The order of the low levels of BeH₂⁴⁺ (isosceles triangle with apex angle 150°, R = 1.25 bohr)

Two electrons move in the continuum around fixed nuclei: Be and H(2) are each a distance R from H(1), at an angle of 150°, where R = 1.25. In atomic units Ĥ = h₁ + h₂ + 1/r₁₂, with h = −∇²/2 − 4/r_Be − 1/r_H(1) − 1/r_H(2). Energies omit the nuclear repulsion, 1/1.25 + 4/1.25 + 4/2.415 ≈ 5.656. The point group is Cs, with Be at (0.61, 0, 0), H(1) at (−0.63, −0.21, 0) and H(2) at (−1.80, 0.21, 0). Levels are numbered 1¹A′, 2¹A′, … in each sector. How much of their order can be proved?

Bounds are rounded outwards (lower ones down, upper ones up). Gaps come from the printed numbers.

The states of h below −0.9 are counted by the eigenvalues above 1 of its Birman–Schwinger kernel. Expanding that in 1950 Sturmians, with a bound on the rest, shows that eigenvalue number 30 is at most 0.98, so there are only 29: 19×a′ + 10×a″. Gaussian orbitals |i⟩ approximate those, and 11×a′ + 4×a″ more allow for correlation. Bounds on their residuals prove h ≥ Σ eᵢ|i⟩⟨i| − 0.9(1 − P), where P projects on all 44. These are the main ones used below, with their radius about the centre of charge, their mean inverse distance from each kind of centre (which shows where they sit) and their e:

orbital | √⟨r²⟩ | ⟨1/r_Be⟩ | ⟨1/r_H(1)⟩ | ⟨1/r_H(2)⟩ | e
1a′ | 0.733 | 4.00 | 0.81 | 0.42 | −9.237
2a′ | 1.08 | 0.98 | 1.55 | 0.74 | −3.937
3a′ | 1.33 | 1.04 | 0.73 | 0.44 | −3.092
1a″ | 1.33 | 1.05 | 0.72 | 0.43 | −3.082
4a′ | 1.8 | 1.05 | 0.52 | 0.34 | −2.818
5a′ | 1.9 | 0.68 | 0.79 | 1.20 | −2.491

Without repulsion a configuration has its bare energy, the sum of its e. A state with an electron outside P is only known to lie above −9.237 − 0.9 = −10.137, a ceiling on every bound from these orbitals. Bazley's projection restores part of the repulsion: by Cauchy–Schwarz, 1/r₁₂ is at least the operator that is (Q r₁₂ Q)⁻¹ on a set Q of configurations and 0 elsewhere, so that replacement lowers every level. Here Q holds all 1936 products, and the true Ĥ in the same space gives upper bounds (35 s). Each gap is relative to the level's distance below the one-electron ion at −9.221.

level | leading configuration (uncertified) | its bare energy | lower | upper | gap
1¹A′ | (1a′)² 98% | −9.237 − 9.237 = −18.474 | −16.284 | −16.094 | 2.8%
1³A′ | 1a′ 2a′ 97% | −9.237 − 3.937 = −13.174 | −12.392 | −12.368 | 0.76%
2¹A′ | 1a′ 2a′ 93% | −9.237 − 3.937 = −13.174 | −12.310 | −12.268 | 1.4%
2³A′ | 1a′ 3a′ 94% | −9.237 − 3.092 = −12.329 | −11.473 | −11.446 | 1.2%
1³A″ | 1a′ 1a″ 95% | −9.237 − 3.082 = −12.319 | −11.454 | −11.427 | 1.2%
3¹A′ | 1a′ 3a′ 89% | −9.237 − 3.092 = −12.329 | −11.407 | −11.369 | 1.8%
1¹A″ | 1a′ 1a″ 91% | −9.237 − 3.082 = −12.319 | −11.384 | −11.345 | 1.8%
3³A′ | 1a′ 4a′ 94% | −9.237 − 2.818 = −12.055 | −11.268 | −11.241 | 1.3%
4¹A′ | 1a′ 4a′ 90% | −9.237 − 2.818 = −12.055 | −11.177 | −11.133 | 2.3%
4³A′ | 1a′ 5a′ 91% | −9.237 − 2.491 = −11.728 | −11.159 | −11.128 | 1.6%
5¹A′ | 1a′ 5a′ 87% | −9.237 − 2.491 = −11.728 | −11.101 | −11.053 | 2.6%

The same calculation puts every other level at −10.649 or above, so exactly 6·1 + 5·3 = 21 states lie lower, counting each level's spin and spatial degeneracy. The proved order is 1¹A′ < 1³A′ < 2¹A′ < {2³A′, 1³A″} < {3¹A′, 1¹A″} < 3³A′ < {4¹A′, 4³A′} < 5¹A′, with overlapping enclosures in braces.

Separate Temple–Lehmann bounds with correlated Gaussians narrow 1¹A′ to [−16.1039396, −16.1039155], 1³A′ to [−12.369384, −12.369096] and 1³A″ to [−11.429654, −11.428923]. That sharpens the order to 1¹A′ < 1³A′ < 2¹A′ < 2³A′ < 1³A″ < {3¹A′, 1¹A″} < 3³A′ < {4¹A′, 4³A′} < 5¹A′.

Where one configuration makes up at least half of both a triplet and a singlet of the same symmetry, the best of these enclosures test Hund's rule. The means are those of the pure configuration in each spin:

configuration | levels | ⟨r₁₂⟩ | ⟨1/r₁₂⟩ | singlet − triplet | lower level
1a′ 2a′ | 1³A′, 2¹A′ | 1.41, 1.36 | 0.835, 0.981 | [0.059096, 0.101384] | triplet
1a′ 3a′ | 2³A′, 3¹A′ | 1.29, 1.22 | 0.934, 1.08 | [0.039, 0.104] | triplet
1a′ 1a″ | 1³A″, 1¹A″ | 1.28, 1.21 | 0.940, 1.09 | [0.044923, 0.084654] | triplet
1a′ 4a′ | 3³A′, 4¹A′ | 1.42, 1.38 | 0.846, 1.02 | [0.064, 0.135] | triplet
1a′ 5a′ | 4³A′, 5¹A′ | 2.16, 2.14 | 0.589, 0.671 | [0.027, 0.106] | triplet